Sums of squares for a spin-½ chain with XYY, YYX, YYZ and ZYY terms

Each site n ∈ ℤ has a spin ½, with Pauli matrices Xₙ, Yₙ, Zₙ, and

H = Σₙ [XₙYₙ₊₁Yₙ₊₂ + YₙYₙ₊₁Xₙ₊₂ + 0.5 (YₙYₙ₊₁Zₙ₊₂ + ZₙYₙ₊₁Yₙ₊₂)].

Bound the ground-state energy per site, e, by writing H as a constant plus squares.

Bounds are rounded outwards (lower ones down, upper ones up), but values after ≈ are rounded to the nearest. Gaps come from the printed numbers.

Term by term, e ≥ −3. Anticommuting terms do better, with a term shared among its translates where that helps: ((1/3)Y₁Y₂X₃ + (1/6)Y₁Y₂Z₃ + (1/3)Y₂Y₃X₄ + (1/6)Y₂Y₃Z₄ + (1/3)Y₃Y₄X₅ + (1/6)Y₃Y₄Z₅)² = 5/12 and ((1/3)X₁Y₂Y₃ + (1/6)Z₁Y₂Y₃ + (1/3)X₂Y₃Y₄ + (1/6)Z₂Y₃Y₄ + (1/3)X₃Y₄Y₅ + (1/6)Z₃Y₄Y₅)² = 5/12, so e ≥ −√(5/12) − √(5/12) ≥ −1.291.

A square A†A has a nonnegative mean, and a Pauli string's lies in [−1, 1]. Write ≃ for equality once summed over translates.
A = 4 + 2X₁Y₂Y₃ + Z₁Y₂Y₃ + 2X₂Y₃Y₄ + Z₂Y₃Y₄ + 2X₃Y₄Y₅ + Z₃Y₄Y₅ has A†A = 31 + 16X₁Y₂Y₃ + 8Z₁Y₂Y₃ + 16X₂Y₃Y₄ + 8Z₂Y₃Y₄ + 16X₃Y₄Y₅ + 8Z₃Y₄Y₅ ≃ 31 + 48X₁Y₂Y₃ + 24Z₁Y₂Y₃.
B = 4 + 2Y₁Y₂X₃ + Y₁Y₂Z₃ + 2Y₂Y₃X₄ + Y₂Y₃Z₄ + 2Y₃Y₄X₅ + Y₃Y₄Z₅ has B†B = 31 + 16Y₁Y₂X₃ + 8Y₁Y₂Z₃ + 16Y₂Y₃X₄ + 8Y₂Y₃Z₄ + 16Y₃Y₄X₅ + 8Y₃Y₄Z₅ ≃ 31 + 48Y₁Y₂X₃ + 24Y₁Y₂Z₃.
The summand of H is then ≃ (1/48) A†A + (1/48) B†B − 31/24, so e ≥ −31/24 ≈ −1.2917. That does no better than the anticommuting sets.

Matrix-product states of bond dimension χ give e ≤ −1.047 (χ = 2), −1.091 (χ = 4), −1.112 (χ = 8), −1.116 (χ = 16) and −1.117 (χ = 32). From its unrounded means, the best has ⟨A†A⟩ = 4.18 and ⟨B†B⟩ = 4.18. With their weights these contribute 0.087 + 0.087 = 0.174, which up to rounding is its excess over −31/24. The best product state found has −0.861, which puts the correlation energy at about 0.256. Gaps to −1.117 below are fractions of that.

A semidefinite program finds the best squares built from all strings, of limited length, in a window of sites, with leftover terms of H bounded by their size:

most factors | most sites spanned | window | strings | e ≥ | gap | time
1 | 1 | 4 | 13 | −3 | 736% | 0.02 s
1 | 1 | 12 | 37 | −3 | 736% | 0.02 s
2 | 2 | 4 | 40 | −1.582 | 182% | 0.03 s
2 | 2 | 10 | 112 | −1.582 | 182% | 0.3 s
2 | 3 | 6 | 100 | −1.371 | 99% | 0.2 s
3 | 3 | 4 | 112 | −1.582 | 182% | 0.2 s
3 | 3 | 6 | 208 | −1.291 | 68% | 2 s
2 | 3 | 10 | 184 | −1.366 | 97% | 2 s

So −1.291 ≤ e ≤ −1.117. The row (2, 3, 6) falls from −1.371 to −1.578 when the squares may not use Yₙ anywhere, −1.436 without YₙXₙ₊₁, −1.436 without XₙYₙ₊₁, −1.434 without XₙYₙ₊₂, −1.425 without XₙZₙ₊₁, −1.425 without ZₙXₙ₊₁, −1.381 without ZₙYₙ₊₁ and −1.381 without YₙZₙ₊₁. Other strings, which it uses no more than these, were not tested.

uncertified mean | best row's optimum | trial state
XₙYₙ₊₁Yₙ₊₂ | −0.516 | −0.447
YₙYₙ₊₁Xₙ₊₂ | −0.516 | −0.447
YₙYₙ₊₁Zₙ₊₂ | −0.258 | −0.224
ZₙYₙ₊₁Yₙ₊₂ | −0.258 | −0.224